Barta's rule for spinless fermions on a graph of six sites and ten bonds

The bonds ⟨ij⟩ are 1–2, 1–3, 1–4, 2–5, 2–6, 3–4, 3–5, 3–6, 4–5, 4–6. N fermions have H = Σ [V nᵢnⱼ − t(cᵢ†cⱼ + cⱼ†cᵢ)]. Does Barta's rule, that E₀ ≥ min Hψ/ψ for positive ψ, apply to the lowest level E₀ of the sector named? Enclose that level.
  (a) N = 4; t = −1; V = 2; even under the site swap (1 5)(3 4) and odd under the site swap (1 5)
  (b) N = 4; t = −1; V = 1; even under the site swap (1 5)(3 4) and odd under the site swap (1 5)
  (c) N = 4; t = −1; V = −2; even under the site swap (1 5)(3 4) and odd under the site swap (1 5)

Bounds are rounded outwards (lower ones down, upper ones up). Percentages come from the rounded numbers as printed.

(a) Label each site by its occupation, and order the creation operators by site. A symmetry relabels them, and reordering gives a sign. The amplitudes (with their weights) are ψ₁ on 111100 (2), ψ₂ on 111010 (2), ψ₃ on 111001 (4), ψ₄ on 101110 (1), ψ₅ on 101101 (2), ψ₆ on 101011 (2). Configurations unrelated to these vanish in this sector. The weight w counts the configurations that share an amplitude, up to a sign. H is symmetric for the squared norm Σ wψ², and ⟨H⟩ = Σ wψ(Hψ)/Σ wψ². Now
  (Hψ)₁ = 8ψ₁ + 2ψ₂ + 2ψ₃ + ψ₄ + ψ₅
  (Hψ)₂ = 2ψ₁ + 7ψ₂ + ψ₆
  (Hψ)₃ = ψ₁ + 7ψ₃ − ψ₆
  (Hψ)₄ = 2ψ₁ + 10ψ₄ − 2ψ₆
  (Hψ)₅ = ψ₁ + 10ψ₅ + 2ψ₆
  (Hψ)₆ = ψ₂ − 2ψ₃ − ψ₄ + 2ψ₅ + 5ψ₆
The rule needs every off-diagonal element of H to be negative or zero. Around ψ₂ → ψ₁ → ψ₃ → ψ₆ → ψ₂ the elements are 2, 2, −1, 1. An odd number are positive, and changing the signs of amplitudes keeps the elements' product. So they cannot all be made negative, and the rule does not apply.

For an upper bound, ψ = (0, −2, 2, 2, −2, 7) has Hψ = (0, −7, 7, 6, −6, 23) and ⟨H⟩ = (28 + 56 + 12 + 24 + 322)/(8 + 16 + 4 + 8 + 98) = 221/67 ≤ 3.2986. Yet (3, 1, 1, 1, 3, 1) goes to (32, 14, 9, 14, 35, 9), from which the rule would give the false E₀ ≥ 9.

Making every off-diagonal element negative can only lower E₀, as replacing ψ by |ψ| shows, and then the rule holds. That matrix maps (4, 4, 3, 4, 3, 9) to (11, 11, 8, 14, 8, 25), so E₀ ≥ 8/3 ≥ 2.6666. Completing squares keeps the signs:
  ⟨ψ|H − 16/5|ψ⟩ = (2/85)(5ψ₁ + 17ψ₄ − 5ψ₆)² + (2/95)(10ψ₁ + 19ψ₂ + 5ψ₆)² + (4/95)(5ψ₁ + 19ψ₃ − 5ψ₆)² + (1/85)(5ψ₁ + 34ψ₅ + 10ψ₆)² + (8979/1615)ψ₁² + (414/1615)ψ₆² ≥ 0,
so E₀ ≥ 16/5.

Hence 3.2 ≤ E₀ ≤ 3.2986, a gap of 3.6% of the trial energy's depth below the best unsymmetrized configuration (at 6). Numerically (uncertified) E₀ ≈ 3.2953, so the lower bound has 97% of the slack.

(b) Now
  (Hψ)₁ = 4ψ₁ + 2ψ₂ + 2ψ₃ + ψ₄ + ψ₅
  (Hψ)₂ = 2ψ₁ + 3ψ₂ + ψ₆
  (Hψ)₃ = ψ₁ + 3ψ₃ − ψ₆
  (Hψ)₄ = 2ψ₁ + 5ψ₄ − 2ψ₆
  (Hψ)₅ = ψ₁ + 5ψ₅ + 2ψ₆
  (Hψ)₆ = ψ₂ − 2ψ₃ − ψ₄ + 2ψ₅ + 2ψ₆
Around ψ₂ → ψ₁ → ψ₃ → ψ₆ → ψ₂ the elements are 2, 2, −1, 1, so again the rule does not apply.

For an upper bound, ψ = (0, −3, 3, 4, −4, 10) has Hψ = (0, 1, −1, 0, 0, −1) and ⟨H⟩ = (−6 − 12 − 20)/(18 + 36 + 16 + 32 + 200) = −19/151 ≤ −0.1258. Yet (3, 1, 1, 1, 3, 1) goes to (20, 10, 5, 9, 20, 6), from which the rule would give the false E₀ ≥ 5.

With its off-diagonal elements made negative, H maps (6, 6, 4, 5, 4, 9) to (−5, −3, −3, −5, −4, −9), so E₀ ≥ −1. Better,
  ⟨ψ|H + 1/5|ψ⟩ = (2/65)(5ψ₁ + 13ψ₄ − 5ψ₆)² + (1/40)(10ψ₁ + 16ψ₂ + 5ψ₆)² + (1/20)(5ψ₁ + 16ψ₃ − 5ψ₆)² + (1/65)(5ψ₁ + 26ψ₅ + 10ψ₆)² + (909/260)ψ₁² + (113/520)ψ₆² ≥ 0,
so E₀ ≥ −1/5.

Hence −0.2 ≤ E₀ ≤ −0.1258, a gap of 2.4% of the trial energy's depth below the best unsymmetrized configuration (at 3). Numerically E₀ ≈ −0.1287, so the lower bound has 96% of the slack.

(c) Now
  (Hψ)₁ = −8ψ₁ + 2ψ₂ + 2ψ₃ + ψ₄ + ψ₅
  (Hψ)₂ = 2ψ₁ − 9ψ₂ + ψ₆
  (Hψ)₃ = ψ₁ − 9ψ₃ − ψ₆
  (Hψ)₄ = 2ψ₁ − 10ψ₄ − 2ψ₆
  (Hψ)₅ = ψ₁ − 10ψ₅ + 2ψ₆
  (Hψ)₆ = ψ₂ − 2ψ₃ − ψ₄ + 2ψ₅ − 7ψ₆
Around ψ₂ → ψ₁ → ψ₃ → ψ₆ → ψ₂ the elements are 2, 2, −1, 1, so again the rule does not apply.

For an upper bound, ψ = (−11, 8, 4, 12, 6, 0) has Hψ = (130, −94, −47, −142, −71, 0) and ⟨H⟩ = (−2860 − 1504 − 752 − 1704 − 852)/(242 + 128 + 64 + 144 + 72) = −3836/325 ≤ −11.8030. Yet (3, 1, 1, 1, 1, 1) goes to (−18, −2, −7, −6, −5, −7), from which the rule would give the false E₀ ≥ −7.

With its off-diagonal elements made negative, H maps (8, 6, 4, 11, 8, 7) to (−103, −77, −51, −140, −102, −90), so E₀ ≥ −103/8 = −12.875. Better,
  ⟨ψ|H + 119/10|ψ⟩ = (1/190)(20ψ₁ + 19ψ₄ − 20ψ₆)² + (1/95)(10ψ₁ + 19ψ₅ + 20ψ₆)² + (1/145)(20ψ₁ + 29ψ₂ + 10ψ₆)² + (2/145)(10ψ₁ + 29ψ₃ − 10ψ₆)² + (1389/2755)ψ₁² + (3899/2755)ψ₆² ≥ 0,
so E₀ ≥ −119/10.

Hence −11.9 ≤ E₀ ≤ −11.8030, a gap of 5.4% of the trial energy's depth below the best unsymmetrized configuration (at −10). Numerically E₀ ≈ −11.8035, so the lower bound has over 99% of the slack.